Solvable potentials from below for a quartic single well

(a) A particle on the line has H = −d²/dx² + V with V = 9x⁴ − x³/2 + x²/4 − 9x (ħ²/2m = 1). E₀ < E₁ < … are its levels. Bound the first levels from below, each by its own solvable potential, and enclose the spacing E₁ − E₀.
(b) As in (a), with V = 9x⁴ − 2x³ + x²/4 − 9x.

Bounds are rounded outwards (lower ones down, upper ones up). Percentages and bounds on E₁ − E₀ come from the rounded numbers as printed.

(a) By the min–max principle, V ≥ V₀ + C everywhere puts each level at least C above the matching level of V₀. The best V₀ can differ for each n.

Level n = 0. The harmonic potential V₀ = 9x² − 9x has levels eₙ = 3(2n + 1) − 9/4. Since
  V − V₀ + 7/3 = 9x⁴ − x³/2 − 35x²/4 + 7/3 = 9(x² − x/36 − 1/2)² + (3/16)(x − 2/3)² + x²/18 ≥ 0
min–max gives E₀ ≥ 3/4 − 7/3 = −19/12.

Level n = 1. With the same comparison to V₀ = 9x² − 9x, min–max gives E₁ ≥ 27/4 − 7/3 = 53/12.

Level n = 2. The harmonic potential V₀ = 121x²/9 − 242x/27 has levels eₙ = (11/3)(2n + 1) − 121/81. Since
  V − V₀ + 21/4 = 9x⁴ − x³/2 − 475x²/36 − x/27 + 21/4 = 9(x² − x/36 − 3/4)² + (43/144)(x − 89/129)² + 158/3483 ≥ 0
min–max gives E₂ ≥ 1364/81 − 21/4 = 3755/324.

Upper bounds. The eigenvalues of H on any two-dimensional subspace, its Ritz values, lie above E₀ and E₁ in turn. Take φ = e^(−2(x − 1/4)²) and the orthogonal χ = (x − 1/4)φ. Matrix elements are taken as (g, Hh) = ∫(g′h′ + Vgh). Averaging over the normalized φ², x is Gaussian with mean 1/4 and variance 1/8, so ⟨x⟩ = 1/4, ⟨x²⟩ = 3/16, ⟨x³⟩ = 7/64, ⟨x⁴⟩ = 25/256, ⟨x⁵⟩ = 81/1024 and ⟨x⁶⟩ = 331/4096. Then
  (φ, Hφ) = ⟨9x⁴ − x³/2 + 65x²/4 − 17x + 1⟩ = 225/256 − 7/128 + 195/64 − 17/4 + 1 = 159/256
  (φ, Hχ) = ⟨9x⁵ − 11x⁴/4 + 131x³/8 − 337x²/16 + 5x/4 + 3/4⟩ = 729/1024 − 275/1024 + 917/512 − 1011/256 + 5/16 + 3/4 = −167/256
  (χ, Hχ) = ⟨9x⁶ − 5x⁵ + 273x⁴/16 − 805x³/32 + 161x²/64 + 39x/16 + 9/16⟩ = 2979/4096 − 405/1024 + 6825/4096 − 5635/2048 + 483/1024 + 39/64 + 9/16 = 1823/2048
  ‖χ‖² = ⟨x² − x/2 + 1/16⟩ = 3/16 − 1/8 + 1/16 = 1/8
The Ritz values solve (E − 159/256)(E − 1823/256) = 27889/8192, so E₀ ≤ 991/256 − √((13/4)² + 27889/8192) < 0.2 and E₁ ≤ 991/256 + √((13/4)² + 27889/8192) < 7.7.

So −1.6 ≤ E₀ ≤ 0.2 and 4.4 ≤ E₁ ≤ 7.7, which gives 4.2 ≤ E₁ − E₀ ≤ 9.3. Numerically (not certified) the levels are −0.04, 7.34 and 15.13, so the lower bounds −1.6, 4.4 and 11.5 miss by 21%, 40% and 49% of the first spacing.

(b) Level n = 0. The harmonic potential V₀ = 64x²/9 − 256x/27 has levels eₙ = (8/3)(2n + 1) − 256/81. Since
  V − V₀ + 19/12 = 9x⁴ − 2x³ − 247x²/36 + 13x/27 + 19/12 = 9(x² − x/9 − 2/5)² + (43/243)(x − 9/10)² + 247x²/4860 ≥ 0
min–max gives E₀ ≥ −40/81 − 19/12 = −673/324.

Level n = 1. The harmonic potential V₀ = 361x²/36 − 361x/36 has levels eₙ = (19/6)(2n + 1) − 361/144. Since
  V − V₀ + 23/8 = 9x⁴ − 2x³ − 88x²/9 + 37x/36 + 23/8 = 9(x² − x/9 − 11/20)² + (1/90)(x − 13/4)² + 253/7200 ≥ 0
min–max gives E₁ ≥ 1007/144 − 23/8 = 593/144.

Level n = 2. The harmonic potential V₀ = 16x² − 32x/3 has levels eₙ = 4(2n + 1) − 16/9. Since
  V − V₀ + 43/6 = 9x⁴ − 2x³ − 63x²/4 + 5x/3 + 43/6 = (x − 1)²[9(x + 8/9)² + 1/18] + x²/12 ≥ 0
min–max gives E₂ ≥ 164/9 − 43/6 = 199/18.

Upper bounds. Take φ = e^(−2(x − 1/3)²) and the orthogonal χ = (x − 1/3)φ. Averaging over the normalized φ², x is Gaussian with mean 1/3 and variance 1/8, so ⟨x⟩ = 1/3, ⟨x²⟩ = 17/72, ⟨x³⟩ = 35/216, ⟨x⁴⟩ = 739/5184, ⟨x⁵⟩ = 1999/15552 and ⟨x⁶⟩ = 49247/373248. Then
  (φ, Hφ) = ⟨9x⁴ − 2x³ + 65x²/4 − 59x/3 + 16/9⟩ = 739/576 − 35/108 + 1105/288 − 59/9 + 16/9 = 31/1728
  (φ, Hχ) = ⟨9x⁵ − 5x⁴ + 203x³/12 − 301x²/12 + 13x/3 + 20/27⟩ = 1999/1728 − 3695/5184 + 7105/2592 − 5117/864 + 13/9 + 20/27 = −53/96
  (χ, Hχ) = ⟨9x⁶ − 8x⁵ + 223x⁴/12 − 553x³/18 + 313x²/36 + 53x/27 + 25/81⟩ = 49247/41472 − 1999/1944 + 164797/62208 − 19355/3888 + 5321/2592 + 53/81 + 25/81 = 11695/13824
  ‖χ‖² = ⟨x² − 2x/3 + 1/9⟩ = 17/72 − 2/9 + 1/9 = 1/8
The Ritz values solve (E − 31/1728)(E − 11695/1728) = 2809/1152, so E₀ ≤ 5863/1728 − √((27/8)² + 2809/1152) < −0.3 and E₁ ≤ 5863/1728 + √((27/8)² + 2809/1152) < 7.2.

So −2.1 ≤ E₀ ≤ −0.3 and 4.1 ≤ E₁ ≤ 7.2, which gives 4.4 ≤ E₁ − E₀ ≤ 9.3. Numerically (not certified) the levels are −0.47, 6.91 and 14.67, so the lower bounds −2.1, 4.1 and 11.0 miss by 22%, 38% and 50% of the first spacing.